The best order of 6 unequal inverse-square repellers in a linear harmonic trap

6 classical particles move on the x axis: 3 of kind A (charge q = 2, trap energy x²), 2 of kind B (charge q = 3, trap energy 1.5x²) and 1 of kind C (charge q = 6, trap energy 3x²). A pair at distance r adds qq′/r². Find the order in the ground state, and enclose its energy E₀.

Bounds, including the cost of other orders, are rounded outwards (lower ones down, upper ones up) after allowing for numerical error, which can move even a round value, and the closest rival's energy is rounded down and its slack up. Percentages come from the printed bounds.

Clusters first. Write each trap energy as kx²/2. The k total 18, so Lagrange's identity bounds the trap energy below by Σ_pairs kk′r²/36, and each pair can be minimized alone.
pair | number | energy | best r | minimum
AA | 3 | (1/9)r² + 4/r² | 2.449 | 1.3333
AB | 6 | (1/6)r² + 6/r² | 2.449 | 2.0000
AC | 3 | (1/3)r² + 12/r² | 2.449 | 4.0000
BB | 1 | (1/4)r² + 9/r² | 2.449 | 3.0000
BC | 2 | (1/2)r² + 18/r² | 2.449 | 6.0000
So E₀ ≥ 42.99. The sum of a triple's three such pair energies has the minimum (certified as below) AAA 4.899 (×1), ABA 6.360 (×6), ACA 10.541 (×3), ABB 8.440 (×3), ACB 13.735 (×6), BCB 17.493 (×1). Each pair lies in 4 triples, and dividing the total by 4 gives E₀ ≥ 49.97. The 15 clusters of 4, divided by 6, give 57.15. The 6 clusters of 5, divided by 4, give 63.07.

In a fixed order each pair energy is convex in x′ − x, so it lies above its tangent at trial positions, a constant force 2qq′/r³. The particles then decouple. With G the net force on one from the others, minimizing kx²/2 − Gx gives E ≥ E_trial − Σ (kx − G)²/(2k) for that whole order. Take AABCBA at −3.38, −2.23, −1.08, 0.38, 1.91, 3.23. For each later particle, a row gives the distance, the pair energy and the force on that particle.
A₁ | 1.15, 3.025, 5.2601 | 2.3, 1.134, 0.9863 | 3.76, 0.849, 0.4515 | 5.29, 0.214, 0.0811 | 6.61, 0.092, 0.0277
A₂ | 1.15, 4.537, 7.8902 | 2.61, 1.762, 1.3499 | 4.14, 0.35, 0.1691 | 5.46, 0.134, 0.0491
B₃ | 1.46, 8.444, 11.5676 | 2.99, 1.007, 0.6734 | 4.31, 0.323, 0.1499
C₄ | 1.53, 7.689, 10.0514 | 2.85, 1.477, 1.0368
B₅ | 1.32, 3.444, 5.2175
particle | G | kx | slack
A₁ | −6.8067 | −6.76 | 0.00055
A₂ | −4.1982 | −4.46 | 0.017
B₃ | −3.5144 | −3.24 | 0.013
C₄ | 2.2808 | 2.28 | 5.3×10⁻⁸
B₅ | 5.7575 | 5.73 | 0.00013
A₆ | 6.481 | 6.46 | 0.00011
The rows' pair energies sum to 5.314 + 6.783 + 9.774 + 9.166 + 3.444, and the trap adds 34.485. The minimum for AABCBA is therefore in [68.935, 68.966].

trial for AABCBA | lower | upper | gap/E₀
equal spacing 1.3 from −3.45, matched to the equilibrium | 47 | 71 | 35%
equilibrium rounded to 0.1 | 67.4 | 69.1 | 2.5%
equilibrium rounded to 0.01 | 68.935 | 68.966 | 0.045%
equilibrium rounded to 0.001 | 68.964393 | 68.964482 | 0.00013%
Measured from the final upper bound, the cluster bounds leave 38%, 28%, 17% and 8.5%.

The closest rival, AACBBA, taken at −3.29, −2.11, −0.69, 0.76, 2.01, 3.31, has the unbalanced forces 0.056, −0.022, −0.125, 0.277, −0.195, 0.019, so it can't go below its energy less its slack, 69.088 − 0.022 = 69.066. Certifying all 30 orders (up to reflection) at their equilibria, in interval arithmetic, took 0.06 s. The table has the lowest 14 and the highest two.
rank | order | spacings | E, at least
1 | AABCBA | 1.15, 1.14, 1.46, 1.53, 1.32 | 68.964473
2 | AACBBA | 1.18, 1.42, 1.45, 1.24, 1.30 | 69.087
3 | ABACBA | 1.30, 1.11, 1.32, 1.53, 1.32 | 69.329
4 | AABCAB | 1.15, 1.14, 1.46, 1.38, 1.23 | 69.800
5 | AAACBB | 1.15, 1.01, 1.33, 1.49, 1.37 | 69.963
6 | AACBAB | 1.18, 1.42, 1.45, 1.10, 1.20 | 70.05
7 | ABACAB | 1.29, 1.11, 1.31, 1.37, 1.23 | 70.17
8 | AACABB | 1.17, 1.41, 1.30, 1.08, 1.35 | 70.32
9 | ABCAAB | 1.32, 1.52, 1.31, 0.98, 1.20 | 70.35
10 | AABBCA | 1.14, 1.12, 1.18, 1.45, 1.63 | 70.37
11 | ABBACA | 1.29, 1.22, 1.05, 1.30, 1.62 | 70.87
12 | ABABCA | 1.28, 1.09, 1.05, 1.45, 1.63 | 70.88
13 | AAABCB | 1.13, 0.99, 1.06, 1.44, 1.68 | 71.07
14 | AABACB | 1.14, 1.12, 1.06, 1.30, 1.68 | 71.11
29 | BAAABC | 1.17, 0.94, 0.91, 1.02, 1.48 | 75.87
30 | BBAAAC | 1.32, 1.04, 0.90, 0.91, 1.32 | 76.18
The first equilibrium's energy is at most 68.964474. So 68.964473 ≤ E₀ ≤ 68.964474, and the ground state is AABCBA. Any inequivalent order costs at least 0.12 more, about 0.17% of E₀.